Proving the ground-state spin of a pentagonal bipyramid as the repulsion varies

The seven sites have one orbital each, and the 15 bonds are 1–2–3–4–5–6, 1–5, 1–6, 1–7, 2–6, 2–7, 3–6, 3–7, 4–6, 4–7 and 5–7. The Hamiltonian is H = −t Σ hᵢⱼ + Σ εᵢnᵢ + U Σ nᵢ↑nᵢ↓, where hᵢⱼ = Σσ (c†ᵢσ cⱼσ + h.c.) hops along a bond. Here t = −1, so energies are in units of |t|. The site energy εᵢ is 3 on sites 6 and 7, and 0 elsewhere.

E(S) is the finite model's lowest energy with six electrons and total spin S. Which spin is lowest at each point of 8 ≤ U ≤ 24?

Lower bounds are rounded down, intervals where the spin is proved are rounded inwards, and those that contain a crossing outwards. Percentages come from the printed intervals.

The one-electron levels are −1.618 (twice), −0.702, 0.618 (twice), 3 and 5.702, so six free electrons close a shell below a gap of 1.320. Values on a grid prove nothing in between, but each E is a minimum of functions linear in U, and so is concave. It therefore lies above the chord through any two lower bounds, between their points, and below the straight line ⟨H(U)⟩ of any one trial state, whose slope is that state's number of doubly occupied sites. The lower bounds below come from verified Cholesky factorizations (the numbers of multiplets are 490 for S = 0, 140 for S = 2 and seven for S = 3; 0.9 s in all), and the lines from the lowest state at each point, rounded upwards.

U | E(0) ≥ | line above E(0) | E(2) ≥ | line above E(2) | E(3) ≥ | line above E(3) | other spins ≥
8 | −1.1650 | −4.1784 + 0.3767U | −0.5397 | −1.835 + 0.162U | 0.2984 | 0.2985 | −0.7156
12 | −0.1441 | −2.1545 + 0.1676U | −0.0681 | −1.0844 + 0.0848U | 0.2984 | 0.2985 | −0.0307
13 | 0.0093 | −1.8166 + 0.1405U | 0.0109 | −0.9444 + 0.0735U | 0.2984 | 0.2985 | 0.0808
13.5 | 0.0767 | −1.667 + 0.1292U | 0.0464 | −0.8802 + 0.0687U | 0.2984 | 0.2985 | 0.1307
16 | 0.3440 | −1.0698 + 0.0884U | 0.1930 | −0.608 + 0.0501U | 0.2984 | 0.2985 | 0.3352
19 | 0.5629 | −0.5816 + 0.0603U | 0.3205 | −0.3633 + 0.036U | 0.2984 | 0.2985 | 0.4694
24 | 0.7960 | −0.0691 + 0.0361U | 0.4059 | 0.2218 + 0.0077U | 0.2984 | 0.2985 | 0.5469

The lines above E(0) from U = 8 and 12 meet at U ≈ 9.679, at a height of −0.5323. The nearest rival chord, under the other spins, is at −0.4281 there and clears both ends too, so S = 0 on that whole interval. Between U = 12 and 13, the chord under E(2) minus the line −2.1545 + 0.1676U above E(0) goes from 0.0752 to −0.0134, which gives S = 0 from 12 up to 12.848. Between U = 16 and 19, the chord under E(3) minus the line −0.608 + 0.0501U above E(2) goes from 0.1048 to −0.0455, which gives S = 2 from 16 up to 18.091. Between U = 19 and 16, the chord under E(2) minus the line 0.2985 above E(3) goes from 0.0220 to −0.1055, which gives S = 3 from 19 down to 18.49. The points were chosen one at a time, each near the middle of a long stretch that was still open. Using every interval's chords and the lines from its two ends, they decide this much:

point added | proved | share of the range left open
8 and 24 | S = 0 on (8, 9.5); S = 3 on (22.19, 24) | 79%
16 | S = 0 on (8, 9.83); S = 2 on (14.92, 18.09); S = 3 on (19.97, 24) | 44%
12 | S = 0 on (8, 12.73); S = 2 on (13.91, 18.09); S = 3 on (19.97, 24) | 19%
19 | S = 0 on (8, 12.73); S = 2 on (13.91, 18.38); S = 3 on (18.49, 24) | 8.1%
13.5 | S = 0 on (8, 12.91); S = 2 on (13.13, 18.38); S = 3 on (18.49, 24) | 2.1%
13 | S = 0 on (8, 13.01); S = 2 on (13.03, 18.38); S = 3 on (18.49, 24) | 0.81%

The singlet and the quintet cross somewhere in 13.01 ≤ U ≤ 13.03. At U = 13 their lines' slopes are 0.1405 and 0.0735, so raising U favours the quintet. The quintet and the septet cross somewhere in 18.38 ≤ U ≤ 18.49. At U = 19 their lines' slopes are 0.036 and 0, so raising U favours the septet.